A sum of squares for two coupled anharmonic coordinates

(a) A particle in two dimensions has H = −∇² + V with V = x⁴ + 4x²y² + y⁴/4 (ħ²/2m = 1). E₀ is its lowest energy. Enclose E₀ between a sum of squares and a Gaussian.
(b) As in (a), with V = x⁴ + 4x²y² + y⁴.

Bounds are rounded outwards (lower ones down, upper ones up). Gaps and percentages come from the rounded numbers as printed.

(a) For any real vector field W, H = ΣAᵢ†Aᵢ + U with Aᵢ = ∂ᵢ + Wᵢ and U = V + div W − |W|². So E₀ ≥ min U.

W = (2x/3, 2y/3) has div W = 4/3 and |W|² = 4x²/9 + 4y²/9, so
  U = x⁴ + 4x²y² + y⁴/4 − 4x²/9 − 4y²/9 + 4/3
    = (x² − 2/9)² + (1/4)(y² − 8/9)² + 4x²y² + 88/81
and E₀ ≥ 88/81 > 1.08.

W = (6x/5, 4y/5) has div W = 2 and |W|² = 36x²/25 + 16y²/25, so
  U = x⁴ + 4x²y² + y⁴/4 − 36x²/25 − 16y²/25 + 2
    = (x² + y²/3 − 18/25)² + (5/36)(y² − 72/125)² + 10x²y²/3 + 4486/3125
and E₀ ≥ 4486/3125 > 1.43.

Upper bound. Let ψ² be Gaussian with variances (α, β) and mean 0, so that its kinetic energy is 1/(4α) + 1/(4β). Here ⟨V⟩ = 3α² + 4αβ + 3β²/4. With α = 1/3 and β = 1/3, E₀ ≤ (3/4 + 3/4) + (1/3 + 4/9 + 1/12) = 85/36 < 2.37.

So 1.43 ≤ E₀ ≤ 2.37, a gap of 41% of the zero-point energy. Numerically (uncertified) E₀ ≈ 2.268. On the same scale the lower bounds 1.08 and 1.43 miss it by 52% and 37%, and the upper by 4.5%.

(b) W = (4x/3, 4y/3) has div W = 8/3 and |W|² = 16x²/9 + 16y²/9, so
  U = x⁴ + 4x²y² + y⁴ − 16x²/9 − 16y²/9 + 8/3
    = (x² + y² − 8/9)² + 2x²y² + 152/81
and E₀ ≥ 152/81 > 1.87.

Upper bound. Here ⟨V⟩ = 3α² + 4αβ + 3β². With α = 3/10 and β = 3/10, E₀ ≤ (5/6 + 5/6) + (27/100 + 9/25 + 27/100) = 77/30 < 2.57.

So 1.87 ≤ E₀ ≤ 2.57, a gap of 28% of the zero-point energy. Numerically (uncertified) E₀ ≈ 2.522. On the same scale the lower bound misses it by 26%, and the upper by 1.9%.